Weighted clusters for the spin-1/2 Heisenberg model on the square-octagon lattice, J = (1, 0.3)

Spins 1/2 sit on the infinite square-octagon lattice (4.8²). Its 2D cell has four sites (A1 to A4), and A4(0,−1) is A4 shifted by (0,−1) cells. Each cell's six bonds form two symmetry classes:
class 1, J₁ = 1: A1–A2, A1–A3, A2–A4, A3–A4 (making squares)
class 2, J₂ = 0.3: A1–A4(0,−1), A2–A3(1,0) (making dimers)
H = Σ J Sᵢ·Sⱼ counts each bond once, with ħ = 1. Bound the ground-state energy per site, e.

Bounds are rounded outwards (lower ones down, upper ones up), and a tiny safety margin can shift even round values. Unless stated otherwise, gaps and percentages come from the printed numbers.

Let c₁, c₂ be the means of ⟨S·S⟩ over each class. Then e = c₁ + 0.15 c₂. Adding angular momenta shows 2c₁ ≥ −1 on a two-arm star (A1, A2, A3) and 2c₁ + c₂ ≥ −5/4 on a three-arm star (A1, A2, A3, A4(0,−1)). Multiplying by 0.35 and 0.15 and summing gives e ≥ −0.5375.

Any state bounds e from above. These repeat a unit along the given cell vectors, perhaps with commuting or disjoint gates on top, so that interval arithmetic can evaluate them on the infinite lattice.
optimized unit | repeated by | e ≤
eight unentangled spins | (1,1) (1,−1) | −0.2875 + 10⁻⁶
eight spins with 12 commuting gates exp(−iθSᶻSᶻ), one a bond, in local axes | (1,1) (1,−1) | −0.4279
one 16-site cluster | (2,0) (0,2) | −0.5017
one 16-site cluster joined by two 4-site gates | (2,0) (0,2) | −0.5025

For Anderson's cluster bound, spread one cell's total couplings, 4 for c₁ and 0.6 for c₂, over the matching terms in a cluster, to make an operator W. Averaged over its symmetry copies, ⟨W⟩ = 4e in the ground state, so e ≥ λ/4 for its lowest eigenvalue λ. The weights can be tuned, and other terms added with weights that cancel over equivalent places, since neither changes that average. These are six of 45 clusters tried with tuned weights, each the best trade-off of bound and simplicity in its size range, except III, picked as a weaker contrast:
I, A1 with its three neighbours and one further site: A1, A4(0,−1), A2, A3, A4
II, a class-2 bond with its four neighbours and two further sites: A1, A4(0,−1), A2(0,−1), A2, A3(0,−1), A3, A1(0,−1), A2(−1,−1)
III, an octagon: A1, A2, A3(1,0), A1(1,0), A4(1,−1), A3(1,−1), A2(0,−1), A4(0,−1)
IV, A1 with its three neighbours and seven further sites: A1, A4(0,−1), A2, A3, A4, A2(0,−1), A3(0,−1), A1(0,−1), A4(0,−2), A2(−1,0), A3(1,0)
V, a class-1 square with its four neighbours and five further sites: A1, A2, A4, A3, A2(−1,0), A3(1,0), A1(0,1), A4(0,−1), A1(−1,0), A4(−1,0), A3(−1,0), A1(1,0), A4(1,0)
VI, a class-1 square with its four neighbours and eight further sites: A1, A2, A4, A3, A1(0,1), A2(−1,0), A3(1,0), A4(0,−1), A1(1,0), A1(−1,0), A2(0,1), A2(0,−1), A3(0,1), A3(0,−1), A4(1,0), A4(−1,0)

The table has certified lower bounds on e, with the number of free weights in brackets. The gap is from a row's best bound to the best trial state's energy, relative to that energy's magnitude, 0.5025.
cluster | sites | bonds by class | equal weights | tuned weights | added pair terms | added four-site terms | gap | seconds
I | 5 | 4+1 | −0.5172 | −0.5126 (1) | −0.5126 (2) | none free | 2.0% | <0.1
II | 8 | 6+2 | −0.5103 | −0.5077 (6) | −0.5064 (17) | −0.5062 (91) | 0.74% | 0.4
III | 8 | 4+4 | −0.7522 | none free | none free | none free | 50% | <0.1
IV | 11 | 8+4 | −0.5079 | −0.5059 (5) | −0.5044 (17) | −0.5043 (104) | 0.36% | 13
V | 13 | 10+4 | −0.5094 | −0.5049 (6) | −0.5041 (27) | not run | 0.32% | 2
VI | 16 | 12+4 | −0.5073 | −0.5048 (1) | −0.5042 (4) | not run | 0.34% | 19
On V, tuned weights close 65% of the gap from −0.5094 and added pair terms 12%. The 5 sites of I beat the 8 of III by 0.2396.

Number the sites of IV from 1 to 11. Each row's terms share its weight evenly.
for | terms | equal weight | mean in a ground state of that W | tuned weight
c₁ | 1–3, 1–4 | 1 | −0.487 | 2.2
c₁ | 2–6, 2–7 | 1 | −0.497 | 0.4
c₁ | 3–5, 4–5 | 1 | −0.489 | 1.3
c₁ | 6–8, 7–8 | 1 | −0.492 | 0.1
c₂ | 1–2 | 0.15 | −0.056 | 0.3
c₂ | 3–11, 4–10 | 0.3 | −0.135 | 0.3
c₂ | 8–9 | 0.15 | −0.115 | 0
Equal weights let c₂ be −0.135 on 3–11 but −0.056 on the equivalent 1–2. Tuning gives these two terms the weights 0.15 and 0.30, and both means become −0.084 in a mixture of the tuned W's lowest states. For total Sᶻ = 1/2, 3/2, 5/2, 7/2, 9/2, W's lowest levels are −2.0238, −2.0238, −1.9612, −1.6441, −0.8200, and no other sector goes below the least of them. With these rounded weights, interval Cholesky factorization proves W ≥ −2.0238, so e ≥ −0.5060. The table's −0.5059 comes from a separate certificate, with the weights tuned to seven decimals.

That optimum still tells apart operators that the lattice makes equivalent. Added terms equalize the sets (a), (b) and (c) in turn, each the best of up to four tried, using eight of the twelve further free weights.
set | added terms | mean just before its turn | weight
(a) | S·S on 1–6, 1–7 | 0.056 | −0.094
(a) | S·S on 1–10, 1–11 | 0.061 | −0.5
(a) | S·S on 2–3, 2–4 | 0.064 | 0.296
(a) | S·S on 5–10, 5–11 | 0.076 | 0.209
(a) | S·S on 6–9, 7–9 | 0.061 | 0.089
(b) | S·S on 1–9 | 0.034 | −0.011
(b) | S·S on 10–11 | 0.249 | 0.011
(c) | S·S on 1–5 | 0.249 | −0.619
(c) | S·S on 2–8 | 0.249 | −0.906
(c) | S·S on 3–4 | 0.249 | 1.379
(c) | S·S on 6–7 | 0.250 | 0.146
The seven earlier weights are now 3.614, 0.181, −0.008, 0.213, 0.47, 0.041, 0.089. With this rounding, W ≥ −2.0178, so e ≥ −0.5045, a gain of 0.0015. With unrounded weights, the three steps bring 59%, 31% and 10% of the gain. The table's −0.5044 comes from a separate certificate, with all 17 free weights tuned to seven decimals.

The best lower bound is the table's entry for V with added pair terms, whose certificate isn't printed. So −0.5041 ≤ e ≤ −0.5025. Quantum Monte Carlo on 1024 sites at temperature 1/40 gives an uncertified −0.5036 ± 0.0001.

Retuning cluster V, without added terms, at other values of J₂ gives these bounds, beside its uncertified means:
J₂ | e ≥ | c₁ | c₂
−0.3 | −0.5042 | −0.50 | 0.06
−0.1 | −0.5005 | −0.50 | 0.02
0.1 | −0.5005 | −0.50 | −0.02
0.5 | −0.5154 | −0.48 | −0.14
0.7 | −0.5336 | −0.45 | −0.23
1.1 | −0.5959 | −0.38 | −0.39
Used as a trial state at another J₂, the original ground state has energy e + (0.5 c₂)(J₂ − 0.3), which can't be below that row's bound. Since e ≤ −0.5025, J₂ = 0.5 gives c₂ ≥ (−0.5154 + 0.5025)/0.1 ≥ −0.129 and J₂ = 0.1 gives c₂ ≤ (−0.5005 + 0.5025)/(−0.1) ≤ −0.020.